Density-matrix bounds for the pentadienyl cation (C₅H₇⁺) as it twists about C1–C2, (4e, 5o)

The model geometry is planar C2v, with these bond lengths in Å: C1–C2, C4–C5 1.36; C2–C3, C3–C4 1.40; C1–H1, C5–H7 1.08; C1–H2, C5–H6 1.08; C2–H3, C4–H5 1.08; C3–H4 1.09. Angles: C4–C3–C2 124°, C1–C2–C3 122°, H3–C2–C3 118°, H1–C1–C2 121°, H2–C1–C2 122°. Dihedrals: C4–C3–C2–C1 180°, H1–C1–C2–C3 180°. From there the two halves turn rigidly about C1–C2, until the dihedral H1–C1–C2–C3 is θ = 180°, 160°, 140°, 125°, 110°, 100° and 90°. At each point H is the Coulomb Hamiltonian of 4 electrons in the 5 natural orbitals of a singlet CASSCF/6-31G solution, with 16 inner orbitals kept full. This finite model is defined by its integrals in double precision, and its lower bounds say nothing about the continuum.

Orbitals at 180° (main atomic weights):
1: π(C–C); C2/C4 2p 49%, C3 2p 30%
2: π(C1–C2, C4–C5); C2/C4 2p 51%, C1/C5 2p 49%
3: nonbonding π; C1/C5 2p 77%, C3 2p 16%
4: π*(C1–C2, C4–C5); C1/C5 2p 50%, C2/C4 2p 49%
5: π*(C2–C3, C3–C4); C3 2p 53%, C2/C4 2p 43%

E(θ) is H's lowest singlet eigenvalue, in millihartree (mEh) from −193.042 hartree. The correlation energy will mean its depth below Φ, the closed-shell determinant of these orbitals with most weight in that state (or the lowest, where none has any). How do the lower bounds hold up along this path, and do MP2 or coupled cluster fall below them?

Energy bounds are rounded outwards (lower ones down, upper ones up), and MP2, CCSD and CCSD(T) energies towards E. The bounds' gaps, and the percentages that follow, come from the printed numbers.

⟨H⟩ is linear in the one- and two-electron density matrices (the moments), so its minimum under conditions that every state obeys is a lower bound, here certified in interval arithmetic. The minimizing moments are called the optimum. With annihilators a, occupations n = a†a and their total N, ⟨B†B⟩ ≥ 0 for any linear combination B of monomials aa (D), a†a† (Q) or a†a (G). For aaa (T1) or a†aa (T2), the three-electron terms cancel in ⟨B†B + BB†⟩ ≥ 0. The moments are spin-invariant, and obey the sum rules ⟨X(N − 4)⟩ = ⟨XS_z⟩ = 0 for X = 1 or a†a.

Full CI gives the trial state Ψ, which is numerically exact, so the gaps below are the lower bounds' own slack.
θ | natural occupations | weight of Φ | correlation energy | E ≤
180° | 1.94 1.89 0.10 0.06 0.02 | 0.92 | 57.3 | −57.247
160° | 1.94 1.89 0.10 0.06 0.02 | 0.91 | 57.9 | −50.960
140° | 1.93 1.87 0.11 0.06 0.02 | 0.90 | 60.1 | −32.885
125° | 1.93 1.85 0.13 0.07 0.02 | 0.89 | 63.0 | −12.912
110° | 1.93 1.80 0.17 0.07 0.03 | 0.87 | 67.4 | 11.143
100° | 1.93 1.64 0.34 0.07 0.03 | 0.79 | 84.4 | 28.463
90° | 1.92 1.00 0.99 0.06 0.02 | < 0.01 | 163 | 37.010
At 90°, Φ's low weight depends on the choice of orbitals: Ψ's leading configuration has two open shells, and mixing those gives a closed-shell determinant with at least half that configuration's weight.
At 90°, Φ is a poor reference. It may lie well above the Hartree–Fock determinant, which would make the relative gaps there look smaller.

Lower bounds, with each gap as a share of the correlation energy:
θ | DQ | DQG | DQG+T1 | DQG+T1+T2
180° | −98.5 (72%) | −62.48 (9.1%) | −58.043 (1.4%) | −57.260 (0.023%)
160° | −95.0 (76%) | −56.35 (9.3%) | −51.801 (1.5%) | −50.975 (0.026%)
140° | −87.0 (90%) | −38.69 (9.7%) | −33.854 (1.6%) | −32.905 (0.033%)
125° | −81.1 (108%) | −19.10 (9.8%) | −14.026 (1.8%) | −12.940 (0.044%)
110° | −77.7 (132%) | 4.51 (9.8%) | 9.749 (2.1%) | 11.097 (0.068%)
100° | −87.7 (138%) | 20.42 (9.5%) | 26.494 (2.3%) | 28.381 (0.097%)
90° | −93.8 (80%) | 28.85 (5.0%) | 35.195 (1.1%) | 37.006 (0.0025%)
mean seconds | 0.02 | 0.03 | 0.05 | 0.3

Next is the DQG optimum, uncertified. An eigenvalue is the least value of a condition's mean square over B with coefficients of norm 1 (– if above −10⁻⁵).
θ | DQG gap | largest difference from Ψ's occupations | T1 eigenvalue | T2 eigenvalue | gap closed by T1
180° | 5.233 | 0.021 | −0.013 | −0.017 | 85%
160° | 5.39 | 0.021 | −0.013 | −0.018 | 84%
140° | 5.805 | 0.023 | −0.013 | −0.019 | 83%
125° | 6.188 | 0.026 | −0.014 | −0.020 | 82%
110° | 6.633 | 0.033 | −0.014 | −0.020 | 79%
100° | 8.043 | 0.042 | −0.015 | −0.023 | 76%
90° | 8.16 | 0.024 | −0.015 | −0.023 | 78%

At 180°, Ψ has the leading weights |22000⟩ 0.915, |20200⟩ 0.028, |11110⟩ 0.025 (digits are occupations of that point's natural orbitals, in order). The DQG optimum violates T1, for example on orbitals 1 [π(C–C)], 2 [π(C1–C2, C4–C5)], 3 [nonbonding π], 4 [π*(C1–C2, C4–C5)] and 5 [π*(C2–C3, C3–C4)]. Take B₁ = a₅↓a₄↑a₂↑, B₂ = a₄↑a₂↓a₁↑, B₃ = a₃↑a₂↓a₂↑ and B₄ = a₅↓a₃↑a₁↑ (braces are anticommutators).
rounded mean of | Ψ | DQG
{B₁†, B₁} = n₂↑n₄↑n₅↓ + (1−n₂↑)(1−n₄↑)(1−n₅↓) = 1 − n₂↑ − n₄↑ − n₅↓ + n₂↑n₄↑ + n₂↑n₅↓ + n₄↑n₅↓ | 0.0348 | 0.0374
{B₂†, B₂} = n₁↑n₂↓n₄↑ + (1−n₁↑)(1−n₂↓)(1−n₄↑) | 0.0170 | 0.0209
{B₃†, B₃} = n₂↑n₂↓n₃↑ + (1−n₂↑)(1−n₂↓)(1−n₃↑) | 0.0169 | 0.0174
{B₄†, B₄} = n₁↑n₃↑n₅↓ + (1−n₁↑)(1−n₃↑)(1−n₅↓) | 0.0092 | 0.0049
{B₁†, B₂} = −[n₄↑ + (1−n₄↑)]a†₂↑a†₅↓a₂↓a₁↑ = −a†₂↑a†₅↓a₂↓a₁↑ | −0.0009 | −0.0028
{B₁†, B₃} = [n₂↑ + (1−n₂↑)]a†₄↑a†₅↓a₃↑a₂↓ = a†₄↑a†₅↓a₃↑a₂↓ | −0.0005 | 0.0039
{B₁†, B₄} = [n₅↓ + (1−n₅↓)]a†₂↑a†₄↑a₃↑a₁↑ = a†₂↑a†₄↑a₃↑a₁↑ | 0.0141 | 0.0116
{B₂†, B₃} = [n₂↓ + (1−n₂↓)]a†₁↑a†₄↑a₃↑a₂↑ = a†₁↑a†₄↑a₃↑a₂↑ | 0.0146 | 0.0133
{B₂†, B₄} = [n₁↑ + (1−n₁↑)]a†₂↓a†₄↑a₅↓a₃↑ = a†₂↓a†₄↑a₅↓a₃↑ | 0.0002 | 0.0018
{B₃†, B₄} = −[n₃↑ + (1−n₃↑)]a†₂↑a†₂↓a₅↓a₁↑ = −a†₂↑a†₂↓a₅↓a₁↑ | 0.0002 | −0.0038
For B = B₁ + B₂ − B₃ − 2B₄, the last column gives ⟨B†B + BB†⟩ = 0.0374 + 0.0209 + 0.0174 + 4×0.0049 − 2×0.0028 − 2×0.0039 − 4×0.0116 − 2×0.0133 − 4×0.0018 − 4×0.0038 = −0.0135, against 0.0191 in Ψ. Alone, this 4×4 block gives E ≥ −62.14, closing 6.5% of the gap.

That optimum also violates T2, for example on orbitals 1 [π(C–C)], 2 [π(C1–C2, C4–C5)], 3 [nonbonding π] and 4 [π*(C1–C2, C4–C5)]. Take B₁ = a†₃↓a₄↑a₁↑ and B₂ = a†₁↓a₂↑a₁↑.
rounded mean of | Ψ | DQG
{B₁†, B₁} = n₁↑(1−n₃↓)n₄↑ + (1−n₁↑)n₃↓(1−n₄↑) = n₃↓ − n₁↑n₃↓ + n₁↑n₄↑ − n₃↓n₄↑ | 0.0167 | 0.0166
{B₂†, B₂} = n₁↑(1−n₁↓)n₂↑ + (1−n₁↑)n₁↓(1−n₂↑) | 0.0018 | 0.0005
{B₁†, B₂} = [n₁↑ + (1−n₁↑)]a†₁↓a†₄↑a₃↓a₂↑ = a†₁↓a†₄↑a₃↓a₂↑ | 0.0048 | 0.0075
In the last column the cross term's size exceeds the Cauchy–Schwarz limit √(0.0166×0.0005) = 0.0029. For B = B₁ − 2B₂, ⟨B†B + BB†⟩ = 0.0166 + 4×0.0005 − 4×0.0075 = −0.0114, against 0.0047 in Ψ. Alone, this 2×2 block gives E ≥ −62.35, closing 2.5% of the gap.

At 90°, where the DQG gap is largest in mEh, Ψ has the leading weights |21100⟩ 0.944, |11110⟩ 0.028, |01120⟩ 0.012. The DQG optimum violates T1, for example on orbitals 1 [π(C–C)], 3 [π(C2–C3, C4–C5)], 4 [π*(C4–C5)] and 5 [π*(C2–C3, C3–C4)]. Take B₁ = a₅↑a₄↓a₄↑, B₂ = a₅↑a₁↓a₁↑ and B₃ = a₅↑a₃↓a₃↑.
rounded mean of | Ψ | DQG
{B₁†, B₁} = n₄↑n₄↓n₅↑ + (1−n₄↑)(1−n₄↓)(1−n₅↑) = 1 − n₄↑ − n₄↓ − n₅↑ + n₄↑n₄↓ + n₄↑n₅↑ + n₄↓n₅↑ | 0.9455 | 0.9504
{B₂†, B₂} = n₁↑n₁↓n₅↑ + (1−n₁↑)(1−n₁↓)(1−n₅↑) | 0.0131 | 0.0189
{B₃†, B₃} = n₃↑n₃↓n₅↑ + (1−n₃↑)(1−n₃↓)(1−n₅↑) | 0.0050 | 0.0039
{B₁†, B₂} = [n₅↑ + (1−n₅↑)]a†₄↑a†₄↓a₁↓a₁↑ = a†₄↑a†₄↓a₁↓a₁↑ | −0.1077 | −0.1297
{B₁†, B₃} = [n₅↑ + (1−n₅↑)]a†₄↑a†₄↓a₃↓a₃↑ = a†₄↑a†₄↓a₃↓a₃↑ | −0.0003 | −0.0039
{B₂†, B₃} = [n₅↑ + (1−n₅↑)]a†₁↑a†₁↓a₃↓a₃↑ = a†₁↑a†₁↓a₃↓a₃↑ | 0.0002 | −0.0067
For B = B₁ + 6B₂ + 5B₃, the last column gives ⟨B†B + BB†⟩ = 0.9504 + 36×0.0189 + 25×0.0039 − 12×0.1297 − 10×0.0039 − 60×0.0067 = −0.2691, against 0.2587 in Ψ. Alone, this 3×3 block gives E ≥ 29.18, closing 4.0% of the gap.

That optimum also violates T2, for example on orbitals 2 [C1 2p], 3 [π(C2–C3, C4–C5)], 4 [π*(C4–C5)] and 5 [π*(C2–C3, C3–C4)]. Take B₁ = a†₄↓a₅↑a₂↑, B₂ = a†₄↓a₃↑a₂↑ and B₃ = a†₃↓a₄↑a₂↑.
rounded mean of | Ψ | DQG
{B₁†, B₁} = n₂↑(1−n₄↓)n₅↑ + (1−n₂↑)n₄↓(1−n₅↑) = n₄↓ − n₂↑n₄↓ + n₂↑n₅↑ − n₄↓n₅↑ | 0.0128 | 0.0192
{B₂†, B₂} = n₂↑n₃↑(1−n₄↓) + (1−n₂↑)(1−n₃↑)n₄↓ | 0.0030 | 0.0113
{B₃†, B₃} = n₂↑(1−n₃↓)n₄↑ + (1−n₂↑)n₃↓(1−n₄↑) | 0.0034 | 0.0023
{B₁†, B₂} = [n₂↑(1−n₄↓) − (1−n₂↑)n₄↓]a†₅↑a₃↑ = (n₂↑ − n₄↓)a†₅↑a₃↑ | −0.0029 | −0.0150
{B₁†, B₃} = [n₂↑ + (1−n₂↑)]a†₃↓a†₅↑a₄↓a₄↑ = a†₃↓a†₅↑a₄↓a₄↑ | 0.0022 | 0.0054
{B₂†, B₃} = −[n₂↑ + (1−n₂↑)]a†₃↑a†₃↓a₄↓a₄↑ = −a†₃↑a†₃↓a₄↓a₄↑ | 0.0003 | 0.0039
For B = B₁ + B₂ − B₃, the last column gives ⟨B†B + BB†⟩ = 0.0192 + 0.0113 + 0.0023 − 2×0.0150 − 2×0.0054 − 2×0.0039 = −0.0158, against 0.0084 in Ψ. Alone, this 3×3 block gives E ≥ 29.17, closing 3.9% of the gap.

MP2, CCSD (iterated from the CISD amplitudes) and CCSD(T) are floating-point values for the same H, on the restricted Hartree–Fock solution that Φ relaxes to. A value below a lower bound is marked with the first rung that shows it. A – means that the method was not run, the reference being too poor, or did not converge. Unmarked values lie above E.
θ | HOMO–LUMO gap (hartree) | MP2 | CCSD | CCSD(T)
180° | 0.37 | −35.2 | −56.85 | −57.124
160° | 0.37 | −28.5 | −50.55 | −50.836
140° | 0.35 | −8.9 | −32.47 | −32.765
125° | 0.34 | 13.0 | −12.51 | −12.817
110° | 0.31 | 39.9 | 11.51 | 11.173
100° | 0.28 | 65.8 | 29.01 | 28.294 < DQG+T1+T2
90° | – | – | – | –
CCSD(T) is below this H's exact energy at 100°, by at least 28.381 − 28.294 = 0.087 mEh (0.10% of the correlation energy).

One point's lower bound and another's upper bound enclose E(90°) − E(180°), which the trial energies put at 94.257.
conditions | at least | at most | width over that
DQG | 28.85 − (−57.247) = 86.097 | 37.010 − (−62.48) = 99.49 | 14%
DQG+T1 | 35.195 − (−57.247) = 92.442 | 37.010 − (−58.043) = 95.053 | 2.8%
DQG+T1+T2 | 37.006 − (−57.247) = 94.253 | 37.010 − (−57.260) = 94.27 | 0.018%
DQG proves that 180° is the lowest of these points in this orbital space, whereas DQ cannot rule out 160°, 140°, 125°, 110°, 100° or 90°.